A lower bound worked in full for HNB⁻, (4e, 4o)

The model geometry is linear, with these bond lengths in Å: B–N 1.29; N–H 1.00. H is the Coulomb Hamiltonian of 4 electrons in the 4 natural orbitals of a ¹A₁ CASSCF/cc-pVDZ solution, with 5 inner orbitals (5 a₁) kept full.

Orbitals (C2v labels; main atomic weights):
1 (b₁), 2 (b₂): π(B–N); N 2p 74%, B 2p 25%
3 (b₁), 4 (b₂): π*(B–N); B 2p 62%, N 2p 24%, non-valence 14%

With E_pq = Σ_σ a†_pσ a_qσ, and leaving out the constant energy of the nuclei and inner orbitals, H = Σ h_pq E_pq + ½ Σ (pq|rs)(E_pq E_rs − δ_qr E_ps). The integrals below, rounded to whole millihartrees (mEh), define this finite model, whose lower bounds say nothing about the continuum. Those not related to them by permutation symmetry are zero.
h₁₁ = −1632, h₂₂ = −1632, h₃₃ = −1038, h₄₄ = −1038, h₁₃ = −361, h₂₄ = 361
(11|11) = 533, (22|22) = 533, (33|33) = 495, (44|44) = 495, (11|22) = 486, (11|33) = 492, (11|44) = 456, (22|33) = 456, (22|44) = 492, (33|44) = 455
(12|12) = 24, (13|13) = 137, (14|14) = 13, (23|23) = 13, (24|24) = 137, (34|34) = 20
(11|13) = 132, (11|24) = −116, (12|14) = −8, (12|23) = 8, (12|34) = −18, (13|22) = 116, (13|24) = −110, (13|33) = 103, (13|44) = 94, (14|23) = −13, (14|34) = 5, (22|24) = −132, (23|34) = −5, (24|33) = −94, (24|44) = −103

Enclose its lowest singlet energy E by a trial state and a certificate short enough to check.

Energy bounds are rounded outwards (lower ones down, upper ones up), and floors on eigenvalues and the certificate's constant are rounded down. Gaps come from the printed energies.

The determinant Φ with occupations |2200⟩ has E₀ = 2h₁₁ + 2h₂₂ + (11|11) + (22|22) + 4(11|22) − 2(12|12) = −3566. These orthogonal functions have its spin:
E₃₁E₄₂Φ, with squared norm 4 and coupling to Φ 4(13|24) − 2(14|23) = −414
E₃₁²Φ/2, with coupling to Φ (13|13) = 137, lies −2h₁₁ + 2h₃₃ − (11|11) + (33|33) − 4(11|22) + 4(22|33) + 2(12|12) − 2(23|23) = 1052 above it
E₄₂²Φ/2, with coupling to Φ (24|24) = 137
E₃₁²E₄₂²Φ/4, with coupling to Φ 0
On Φ and these, H − E₀ has the lower triangle [0; −414, 5208; 137, −404, 1052; 137, −404, 0, 1052; 0, −414, 137, 137, 2184]. The coefficients 1, 0.06, −0.1, −0.1, 0.02 give E ≤ −3566 − 56.2112/1.0348 ≤ −3620.32. Full CI, which is numerically exact, gives E ≤ −3621.766, so the correlation energy E₀ − E is 55.766 mEh.

On 4 electrons, H is a sum over pairs of K = (h + h′)/3 + v, where h and h′ act on the pair's two electrons and v is their repulsion. A singlet has on average 3 singlet and 3 triplet pairs. Each costs at least K's lowest eigenvalue for its spin (the D condition). The normalized pair 11 has 2×(−1632)/3 + 533 = −555.0, and 12 has (−1632 − 1632)/3 + 486 ± 24. Here are K's blocks, as rounded lower triangles, each with a floor on its eigenvalues that was proved by exact elimination.
Singlet 11, 13, 22, 24, 33, 44: [−555.0; 16.5, −261.0; 24.0, 11.3, −555.0; −11.3, −31.0, −16.5, −261.0; 137.0, −24.5, 13.0, −7.1, −197.0; 13.0, 7.1, 137.0, 24.5, 20.0, −197.0] ≥ −618.1
Singlet 12, 14, 23, 34: [−578.0; −3.7, −421.0; 3.7, −128.0, −421.0; −123.0, −21.3, 21.3, −217.0] ≥ −616.6
Triplet 12, 14, 23, 34: [−626.0; 12.3, −447.0; 12.3, 92.0, −447.0; −97.0, −31.3, −31.3, −257.0] ≥ −650.1
Triplet 13, 24: [−535.0; −5.0, −535.0] ≥ −540.0
So E ≥ −3×618.1 − 3×650.1 = −3804.6, a gap of 328% of the correlation energy.

Holes give the Q condition. The full shell has the Fock elements F₁₁ = −1632 + 533 + 2×486 − 24 + 2×492 − 137 + 2×456 − 13 = 1595, F₂₂ = −1632 + 533 + 2×486 − 24 + 2×456 − 13 + 2×492 − 137 = 1595, F₃₃ = −1038 + 495 + 2×492 − 137 + 2×456 − 13 + 2×455 − 20 = 2093, F₄₄ = −1038 + 495 + 2×456 − 13 + 2×492 − 137 + 2×455 − 20 = 2093, F₁₃ = 281 and F₂₄ = −281, and the energy tr(h + F) = 2036. Its 4 holes have −F for h and the same repulsion, and form 3 singlet and 3 triplet pairs.
Singlet 11, 13, 22, 24, 33, 44: [−530.3; 54.2, −600.3; 24.0, 11.3, −530.3; −11.3, −31.0, −54.2, −600.3; 137.0, 13.2, 13.0, −7.1, −900.3; 13.0, 7.1, 137.0, −13.2, 20.0, −900.3] ≥ −958.6
Singlet 12, 14, 23, 34: [−553.3; −30.3, −760.3; 30.3, −128.0, −760.3; −123.0, 5.3, −5.3, −920.3] ≥ −957.9
Triplet 12, 14, 23, 34: [−601.3; −14.3, −786.3; −14.3, 92.0, −786.3; −97.0, −4.7, −4.7, −960.3] ≥ −985.4
Triplet 13, 24: [−874.3; −5.0, −874.3] ≥ −879.4
So E ≥ 2036 − 3×958.6 − 3×985.4 = −3796.0, a gap of 312%.

Subtracting squares first does better. Let γ_pq = ⟨E_pq⟩ and Γ_pq,rs = Σ_στ ⟨a†_pσ a†_qτ a_sτ a_rσ⟩ = Γ_qp,sr = Γ_rs,pq in a real state, so that ⟨H⟩ = Σ h_pq γ_pq + ½ Σ (pr|qs) Γ_pq,rs. ‖B‖² is ⟨B†B⟩ summed over any spin components, and P†_pq = a†_p↑a†_q↓ + a†_q↑a†_p↓ (one term if p = q).
s₁ = ‖E₂₄ − 0.98E₁₃ + 0.24E₄₂ − 0.24E₃₁‖² = 0.0576γ₁₁ + 0.0576γ₂₂ + 0.9604γ₃₃ + γ₄₄ + 1.018Γ₁₃,₃₁ + 1.0576Γ₂₄,₄₂ + 0.4704Γ₁₁,₃₃ − 0.9504Γ₁₂,₃₄ − 2.0752Γ₁₄,₃₂ + 0.48Γ₂₂,₄₄
s₂ = ‖E₁₄ − 0.87E₂₃ + 0.49E₄₃ − 0.2E₂₁‖² = 0.04γ₁₁ + 0.997γ₃₃ + γ₄₄ + 0.348γ₁₃ + 0.04Γ₁₂,₂₁ + Γ₁₄,₄₁ + 0.7569Γ₂₃,₃₂ + 0.2401Γ₃₄,₄₃ − 0.4Γ₁₁,₂₄ + 0.348Γ₁₂,₂₃ − 1.74Γ₁₃,₄₂ + 0.98Γ₁₃,₄₄ − 0.196Γ₁₄,₂₃ − 0.8526Γ₂₃,₃₄
s₃ = ‖P†₁₁ + 0.21P†₂₂ + 0.14P†₃₃ + 0.06P†₄₄‖² = 1.0673 − γ₁₁ − 0.0441γ₂₂ − 0.0196γ₃₃ − 0.0036γ₄₄ + 0.5Γ₁₁,₁₁ + 0.02205Γ₂₂,₂₂ + 0.0098Γ₃₃,₃₃ + 0.0018Γ₄₄,₄₄ + 0.21Γ₁₁,₂₂ + 0.14Γ₁₁,₃₃ + 0.06Γ₁₁,₄₄ + 0.0294Γ₂₂,₃₃ + 0.0126Γ₂₂,₄₄ + 0.0084Γ₃₃,₄₄
s₄ = ‖P†₁₂ − 0.14P†₁₄ − 0.11P†₃₄‖² = 2.0634 − 1.0196γ₁₁ − γ₂₂ − 0.0121γ₃₃ − 0.0317γ₄₄ − 0.0308γ₁₃ + 0.28γ₂₄ + Γ₁₂,₁₂ + Γ₁₂,₂₁ + 0.0196Γ₁₄,₁₄ + 0.0196Γ₁₄,₄₁ + 0.0121Γ₃₄,₃₄ + 0.0121Γ₃₄,₄₃ − 0.28Γ₁₂,₁₄ − 0.22Γ₁₂,₃₄ − 0.28Γ₁₂,₄₁ − 0.22Γ₁₂,₄₃ + 0.0308Γ₁₄,₃₄ + 0.0308Γ₁₄,₄₃
s₅ = ‖P†₂₂ − 0.25P†₂₄ + 0.11P†₄₄‖² = 1.1371 − 1.0625γ₂₂ − 0.0746γ₄₄ + 0.555γ₂₄ + 0.5Γ₂₂,₂₂ + 0.0625Γ₂₄,₂₄ + 0.0625Γ₂₄,₄₂ + 0.00605Γ₄₄,₄₄ − 0.5Γ₂₂,₂₄ + 0.11Γ₂₂,₄₄ − 0.055Γ₂₄,₄₄
s₆ = ‖P†₁₁ + 0.83P†₁₃‖² = 2.3778 − 1.6889γ₁₁ − 0.6889γ₃₃ − 1.66γ₁₃ + 0.5Γ₁₁,₁₁ + 0.6889Γ₁₃,₁₃ + 0.6889Γ₁₃,₃₁ + 1.66Γ₁₁,₁₃
s₇ = ‖E₂₃ + 0.51E₁₂‖² = 0.2601γ₂₂ + γ₃₃ + 0.2601Γ₁₂,₂₁ + Γ₂₃,₃₂ + 1.02Γ₁₃,₂₂
s₈ = ‖E₁₃ + 0.98E₂₄ + 0.01E₃₁‖² = 0.0001γ₁₁ + γ₃₃ + 0.9604γ₄₄ + 1.0001Γ₁₃,₃₁ + 0.9604Γ₂₄,₄₂ + 0.02Γ₁₁,₃₃ + 0.0196Γ₁₂,₃₄ + 1.96Γ₁₄,₃₂
s₉ = ‖P†₂₂ − 0.22P†₁₁ + 0.13P†₄₄ + 0.01P†₃₃‖² = 1.0654 − 0.0484γ₁₁ − γ₂₂ − 0.0001γ₃₃ − 0.0169γ₄₄ + 0.0242Γ₁₁,₁₁ + 0.5Γ₂₂,₂₂ + 0.00005Γ₃₃,₃₃ + 0.00845Γ₄₄,₄₄ − 0.22Γ₁₁,₂₂ − 0.0022Γ₁₁,₃₃ − 0.0286Γ₁₁,₄₄ + 0.01Γ₂₂,₃₃ + 0.13Γ₂₂,₄₄ + 0.0013Γ₃₃,₄₄
s₁₀ = ‖E₁₄ + 0.75E₂₃ − 0.63E₄₃ + 0.15E₂₁‖² = 0.0225γ₁₁ + 0.9594γ₃₃ + γ₄₄ + 0.225γ₁₃ + 0.0225Γ₁₂,₂₁ + Γ₁₄,₄₁ + 0.5625Γ₂₃,₃₂ + 0.3969Γ₃₄,₄₃ + 0.3Γ₁₁,₂₄ + 0.225Γ₁₂,₂₃ + 1.5Γ₁₃,₄₂ − 1.26Γ₁₃,₄₄ − 0.189Γ₁₄,₂₃ − 0.945Γ₂₃,₃₄

In ⟨H⟩ − 199s₁ − 45s₂ − 131s₃ − 55s₄ − 96.1s₅ − 20.3s₆ − 20.1s₇ − 47.1s₈ − 24s₉ − 10s₁₀, these coefficients change:
constant: −1.0673×131 − 2.0634×55 − 1.1371×96.1 − 2.3778×20.3 − 1.0654×24 ≥ −436.42
γ₁₁: −1632 − 0.0576×199 − 0.04×45 + 131 + 1.0196×55 + 1.6889×20.3 − 0.0001×47.1 + 0.0484×24 − 0.0225×10 ≈ −1422.97
γ₂₂: −1632 − 0.0576×199 + 0.0441×131 + 55 + 1.0625×96.1 − 0.2601×20.1 + 24 ≈ −1461.81
γ₃₃: −1038 − 0.9604×199 − 0.997×45 + 0.0196×131 + 0.0121×55 + 0.6889×20.3 − 20.1 − 47.1 + 0.0001×24 − 0.9594×10 ≈ −1333.56
γ₄₄: −1038 − 199 − 45 + 0.0036×131 + 0.0317×55 + 0.0746×96.1 − 0.9604×47.1 + 0.0169×24 − 10 ≈ −1327.45
γ₁₃: −722 − 0.348×45 + 0.0308×55 + 1.66×20.3 − 0.225×10 ≈ −704.52
γ₂₄: 722 − 0.28×55 − 0.555×96.1 ≈ 653.26
Γ₁₁,₁₁: 266.5 − 0.5×131 − 0.5×20.3 − 0.0242×24 ≈ 190.27
Γ₁₂,₁₂: 486 − 55 = 431
Γ₁₂,₂₁: 24 − 0.04×45 − 55 − 0.2601×20.1 − 0.0225×10 ≈ −38.25
Γ₁₃,₁₃: 492 − 0.6889×20.3 ≈ 478.02
Γ₁₃,₃₁: 137 − 1.018×199 − 0.6889×20.3 − 1.0001×47.1 ≈ −126.67
Γ₁₄,₁₄: 456 − 0.0196×55 ≈ 454.92
Γ₁₄,₄₁: 13 − 45 − 0.0196×55 − 10 ≈ −43.08
Γ₂₂,₂₂: 266.5 − 0.02205×131 − 0.5×96.1 − 0.5×24 ≈ 203.56
Γ₂₃,₃₂: 13 − 0.7569×45 − 20.1 − 0.5625×10 ≈ −46.79
Γ₂₄,₂₄: 492 − 0.0625×96.1 ≈ 485.99
Γ₂₄,₄₂: 137 − 1.0576×199 − 0.0625×96.1 − 0.9604×47.1 ≈ −124.7
Γ₃₃,₃₃: 247.5 − 0.0098×131 − 0.00005×24 ≈ 246.22
Γ₃₄,₃₄: 455 − 0.0121×55 ≈ 454.33
Γ₃₄,₄₃: 20 − 0.2401×45 − 0.0121×55 − 0.3969×10 ≈ 4.56
Γ₄₄,₄₄: 247.5 − 0.0018×131 − 0.00605×96.1 − 0.00845×24 ≈ 246.48
Γ₁₁,₁₃: 264 − 1.66×20.3 ≈ 230.3
Γ₁₁,₂₂: 24 − 0.21×131 + 0.22×24 = 1.77
Γ₁₁,₂₄: −16 + 0.4×45 − 0.3×10 = −1
Γ₁₁,₃₃: 137 − 0.4704×199 − 0.14×131 − 0.02×47.1 + 0.0022×24 ≈ 24.16
Γ₁₁,₄₄: 13 − 0.06×131 + 0.0286×24 ≈ 5.83
Γ₁₂,₁₄: −232 + 0.28×55 = −216.6
Γ₁₂,₂₃: 16 − 0.348×45 − 0.225×10 = −1.91
Γ₁₂,₃₄: −220 + 0.9504×199 + 0.22×55 − 0.0196×47.1 ≈ −19.69
Γ₁₂,₄₁: −16 + 0.28×55 = −0.6
Γ₁₂,₄₃: −26 + 0.22×55 = −13.9
Γ₁₃,₂₂: 16 − 1.02×20.1 ≈ −4.5
Γ₁₃,₄₂: −26 + 1.74×45 − 1.5×10 = 37.3
Γ₁₃,₄₄: 10 − 0.98×45 + 1.26×10 = −21.5
Γ₁₄,₂₃: −36 + 0.196×45 + 0.189×10 = −25.29
Γ₁₄,₃₂: −220 + 2.0752×199 − 1.96×47.1 ≈ 100.65
Γ₁₄,₃₄: 188 − 0.0308×55 ≈ 186.31
Γ₁₄,₄₃: 10 − 0.0308×55 ≈ 8.31
Γ₂₂,₂₄: −264 + 0.5×96.1 = −215.95
Γ₂₂,₃₃: 13 − 0.0294×131 − 0.01×24 ≈ 8.91
Γ₂₂,₄₄: 137 − 0.48×199 − 0.0126×131 − 0.11×96.1 − 0.13×24 ≈ 26.14
Γ₂₃,₃₄: −10 + 0.8526×45 + 0.945×10 ≈ 37.82
Γ₂₄,₄₄: −206 + 0.055×96.1 ≈ −200.71
Γ₃₃,₄₄: 20 − 0.0084×131 − 0.0013×24 ≈ 18.87
Sharing each, unrounded, among its equal moments gives new integrals, and a new K.
Singlet 11, 13, 22, 24, 33, 44: [−568.11; −3.21, −567.50; 1.77, −3.18, −567.42; −0.71, 0.65, 1.28, −568.46; 24.16, −20.39, 8.91, −7.07, −396.61; 5.83, −15.20, 26.14, 12.05, 18.87, −392.00] ≥ −571.58
Singlet 12, 14, 23, 34: [−568.84; 0.28, −504.96; −2.37, 37.68, −522.57; −16.80, −20.11, 33.79, −428.11] ≥ −571.57
Triplet 12, 14, 23, 34: [−492.34; 0.88, −418.80; 0.46, −62.97, −429.00; −2.90, −28.42, 4.03, −437.23] ≥ −492.51
Triplet 13, 24: [−314.16; −36.65, −319.05] ≥ −353.34
So E ≥ −436.42 − 3×571.58 − 3×492.51 = −3628.69, a gap of 12%, and with the short trial state −3628.69 ≤ E ≤ −3620.32.

What each square buys, with the weights optimized afresh each time:
square | E ≥ with those up to it | E ≥ with all but it
s₁ | −3697.4 | −3776.6
s₂ | −3694.3 | −3638.7
s₃ | −3692.4 | −3683.7
s₄ | −3675.0 | −3687.9
s₅ | −3643.7 | −3655.1
s₆ | −3635.7 | −3636.3
s₇ | −3634.2 | −3632.6
s₈ | −3632.1 | −3633.3
s₉ | −3629.4 | −3632.1
s₁₀ | −3628.3 | −3629.4

A semidefinite program over all squares of aa, a†a† and a†a (DQG) certifies −3623.020 (a gap of 2.2%, in 0.06 s). Adding T1 and T2′, the sums of two squares of cubic operators whose three-electron terms cancel, gives −3622.100 (a gap of 0.60%, in 0.1 s).